Delsarte–Yudin bounds for 69 pure states on ℂP³ with the Yukawa repulsion exp(−3r)/r

N = 69 pure states of a system with 4 levels act as classical particles. Unit vectors x and y have the distance r = √(1 − |⟨x,y⟩|²). The energy E sums exp(−3r)/r over all 2346 pairs, and E₀ is its minimum.

Bounds are rounded outwards (lower ones down, upper ones up). Gaps come from the printed bounds, and shares of the gap are rounded so that they add up.

Write exp(−3r)/r as f(t), with t = |⟨x,y⟩|². The zonal polynomials of ℂP³ are P₁ = (4t − 1)/3, P₂ = (15t² − 10t + 1)/6, P₃ = (56t³ − 63t² + 18t − 1)/10, P₄ = (210t⁴ − 336t³ + 168t² − 28t + 1)/15, … By the addition theorem, each structure factor S_k = 1 + (2/69) Σ_pairs P_k(t) is a sum of squares. For h = Σ c_k P_k,
E = 2380.5 c₀ − 34.5 h(1) + Σ_pairs (f − h) + 34.5 Σ_(k≥1) c_k S_k,
so E₀ ≥ 2380.5 c₀ − 34.5 h(1) if h ≤ f and c₁, c₂, … ≥ 0.

Where should h touch f? The uniform moments are ⟨t^j⟩ = 1/4, 1/10, 1/20, 1/35, … If S₁ to S_m vanished, a particle's 68 partners would have Σ t^j = 69⟨t^j⟩ − 1 = 65/4, 59/10, 49/20, 34/35, … up to j = m. Rule m, the Gauss or Radau quadrature for these sums, puts w partners at each root t of a polynomial. As f's derivatives are nonnegative, its Hermite interpolant there is an h ≤ f. Each has c_k ≥ 0, and proves E₀ ≥ 34.5 Σ w f. The last column is the rule's own 1 + Σ w P_(m+1)(t), which no real configuration can make negative. All entries are calculated from the unrounded t and w.
m | polynomial | t (w) | f(t) | lower bound | S_(m+1)
1 | 272t − 65 | 0.239 (68) | 0.08370 | 196.3 | −5.0
2 | t(325t − 118) | 0 (23.24), 0.363 (44.76) | 0.04979, 0.1143 | 216.46 | −1.7
3 | 795t² − 410t + 29 | 0.085 (37.71), 0.431 (30.29) | 0.05925, 0.1380 | 221.265 | 1.1
At m = 4, the rule has a root outside (0, 1). Rule 3 has S₅ = 2.2, S₆ = −0.034, S₇ = 1.1, S₈ = 1.3, S₉ = 0.86.

For an explicit h of degree 3, round the nodes to 0.1, 0.1, 0.45, 0.45 (doubled where h is tangent). Calculated unrounded and shown to 6 decimals, f's divided differences are
order 0: 0.061215, 0.061215, 0.145739, 0.145739
order 1: 0.130797, 0.241497, 0.42726
order 2: 0.316286, 0.530752
order 3: 0.612761
h = 0.061215 + 0.130797(t − 0.1) + 0.316286(t − 0.1)² + 0.612761(t − 0.1)²(t − 0.45)
= 0.04854 + 0.128816t − 0.082008t² + 0.612761t³
= 0.103181 + 0.252566 P₁ + 0.242939 P₂ + 0.109422 P₃.
Here f − h = (t − 0.1)²(t − 0.45)² f⁽⁴⁾(ξ)/24 ≥ 0, h(1) = 0.708108 and E₀ ≥ 221.19.

Rule 3 violates S₆ ≥ 0. Linear programs go further, with h ≤ f proved in interval arithmetic.
degree | k > 3 held at S_k ≈ 0 | nearest shells t (w) with w ≥ 0.01, uncertified | lower bound | next S_k ≤ −0.002 (k ≤ 16) | seconds
6 | 6 | 0 (0.44), 0.086 (37.36), 0.431 (30.2) | 221.276 | – | 0.05

The best of 1000 numerical descents has, numerically, 69 inequivalent sites, with t from 0.0001 to 0.552. Its verified energy gives 221.276 ≤ E₀ ≤ 222.035. Random positions average 256.83, so the correlation energy (the amount that the upper bound saves) is 34.80. Relative to the correlation energy, the gap is 74% at degree 1, 16% at 2, 2.2% at 3 and 2.2% at 6.

Of the remaining gap of 0.759, Σ (f − h) supplies 62.4% (all shares are uncertified, and from unrounded values). Here the trial's pairs are assigned to the relaxed optimum's nearest shell in t:
r | partners, relaxed | partners, trial | share of gap
0.754 | 30.2 | 29.36 | 48.2%
0.956 | 37.4 | 30 | 13.1%
1.000 | 0.44 | 8.64 | 1.1%
The S_k supply 37.6%. Forbidding P_k at degree 6 adds the last column to the relative gap. A 0 means zero within the solvers' tolerance.
k | c_k | relaxed S_k | trial S_k | share of gap | loss
1 | 0.248 | 0 | 5.0×10⁻⁵ | 0.1% | 257%
2 | 0.231 | 0 | 0.0010 | 1.1% | 68%
3 | 0.0948 | 0 | 0.017 | 7.3% | 13%
4 | 0 | 1.1 | 1.4 | 0% | 0
5 | 0 | 2.2 | 1.5 | 0% | 0
6 | 0.00967 | 0 | 0.66 | 29.1% | 0.033%

No slack term can exceed the gap, so a ground state has every r ≥ 0.3 (by interval bounds on the last f − h; the trial's least is 0.669) and S₁ ≤ 0.759/(34.5c₁) ≤ 0.089.